Casimir bounds for spins 2 on an offset stack of two triangles

All 6 sites have spin s = 2. H = Σ J Sᵢ·Sⱼ over 9 bonds:
J = 3 on 3–4
J = 1 on 1–2, 1–3, 2–3, 2–4, 3–5, 4–5, 4–6, 5–6
Bound E₀, the lowest of its 15,625 energies, by splitting H into solvable pieces.

Bounds are rounded outwards (lower ones down, upper ones up). Gaps, the slack and its shares come from the printed numbers.

If H is a sum of pieces, E₀ is at least the sum of their lowest eigenvalues. S(A) sums the spins on the sites A, so S(A)² = Σ s(s+1) + 2Σ Sᵢ·Sⱼ. Two such spins of sizes a and b, coupled to c (written a ⊗ b → c), have S(A)·S(B) = [c(c+1) − a(a+1) − b(b+1)]/2. Images are under (1 6)(2 5)(3 4).

Minimizing each bond, E₀ ≥ −8×2×(2 + 1) − 3×2×(2 + 1) = −66. That would need S₃·S(1,2,4,5) = −4×6 = −24, below its minimum −18.

A star is a site with some of its neighbours. A linear program shares the couplings among stars:
  S₃·S(1,2,4) ≥ −2×(6 + 1) = −14; likewise S₄·S(3,5,6)
  S₂·S(1,4) ≥ −2×(4 + 1) = −10; likewise S₅·S(3,6)
  S₃·S₄ ≥ −2×(2 + 1) = −6
Pairs in several pieces get their full J: 3×1 = 3 on 3–4 (and pairs equivalent by symmetry). So E₀ ≥ −2×14 − 2×10 − 6 = −54. No weights do better: ⟨Sᵢ·Sⱼ⟩ = −6 on 1–2, 3–4, 5–6; −4 on 1–3, 2–3, 2–4, 3–5, 4–5, 4–6 obeys all such inequalities at this energy. But it makes S(1,2,3)² = 18 + 2×(−6 − 2×4) = −10, below its minimum 0.

Adding triangles:
  S₁·S(2,3) ≥ −2×(4 + 1) = −10; likewise S₆·S(4,5)
  0.5 S(2,3,4)² ≥ 0; likewise S(3,4,5)²
  S₃·S₄ ≥ −2×(2 + 1) = −6
Pairs in several pieces get their full J: 3×1 = 3 on 3–4 (and pairs equivalent by symmetry). Subtract the squares' s(s+1) terms, 3×6 = 18. So E₀ ≥ −2×10 − 6 − 18 = −44. Bicliques such as S(1,4)·S(2,3) gain nothing.

S(A)², S(B)² and S(A)·S(B) commute, so mixed pieces are solvable too, bonded or not:
  S₁·S(2,3) + 0.25 S(2,3)² is least at 2 ⊗ 4 → 2: (−10) + 0.25×20 = −5 [2 images]
  S₃·S(4,5) + 0.25 S(4,5)² is least at 2 ⊗ 4 → 2: (−10) + 0.25×20 = −5 [2 images]
  S₃·S₄ ≥ −2×(2 + 1) = −6
Pairs in several pieces get their full J: 2×0.5 = 1 on 2–3; 3×1 = 3 on 3–4 (and pairs equivalent by symmetry). Subtract the squares' s(s+1) terms, 2×6 = 12. So E₀ ≥ −2×5 − 2×5 − 6 − 12 = −38.

Any state's mean energy bounds E₀ from above. A collinear state with 2, 3, 6 down frustrates 2–3, 4–5 and gives −12 − 6×4 + 2×4 = −28. In a coupled state Sᵢ acts as gᵢS(A) (projection theorem), with g = 1 at first. Joining A to B adds the energy K times the product S(A)·S(B), where K = Σ J gᵢgⱼ over the bonds between them:
  Align S(1,4) to 4: g = 1/2.
  Align S(3,6) to 4: g = 1/2.
  S(1,4) with S₂, 4 ⊗ 2 → 2: product (6 − 20 − 6)/2 = −10, K = 2×1×(1/2) = 1, energy −10; g scales by (20 − 10)/6 = 5/3 and −2/3.
  S(1,2,4) with S₅, 2 ⊗ 2 → 4: product (20 − 6 − 6)/2 = 4, K = 1×(5/6) = 5/6, energy 10/3; g scales by 1/2 and 1/2.
  S(1,2,4,5) with S(3,6), 4 ⊗ 4 → 0: product (0 − 20 − 20)/2 = −20, K = 2×1×(5/12)×(1/2) + 1×(−1/3)×(1/2) + 3×(5/12)×(1/2) + 2×1×(1/2)×(1/2) = 1.375, energy −27.5.
So E₀ ≤ −10 + 10/3 − 27.5 = −205/6, with S = 0.

method | certified E₀ | relative gap to −35.491
9 bonds | ≥ −66.000 | 86%
+ 32 stars | ≥ −54.000 | 52%
+ 4 triangles | ≥ −44.000 | 24%
+ 3 bicliques | ≥ −44.000 | 24%
5 pieces as above | ≥ −38.000 | 7.1%
SDP, ⟨O†O⟩ ≥ 0 for O linear in the spins (9 moments, <0.1 s) | ≥ −42.001 | 18%
SDP, O quadratic (75 moments, <0.1 s) | ≥ −35.591 | 0.28%
collinear | ≤ −28.000 | 21%
coupled | ≤ −34.166 | 3.7%
diagonalization (blocks ≤ 295, 0.1 s) | −35.492 to −35.491 | 0

Uncertified ⟨Sᵢ·Sⱼ⟩, averaged over images, in the ground state (coupled state in brackets): −5.50 (−5.00) on 1–2, −3.85 (−4.17) on 1–3, 3.52 (3.33) on 2–3, −4.09 (−5.00) on 2–4, −5.22 (−4.17) on 3–4. The last split's slack, −35.491 + 38 = 2.509, divides among its pieces by how far their means in that state (from unrounded correlations) exceed their minima:
piece | mean | minimum | share with images
S₃·S(4,5) + 0.25 S(4,5)² | −4.55 | −5 | 36%
S₁·S(2,3) + 0.25 S(2,3)² | −4.59 | −5 | 33%
S₃·S₄ | −5.22 | −6 | 31%

Diagonalization finds S = 0 for the ground state. It puts other total spins, led by 1, above −34.949, so at least 0.542 higher.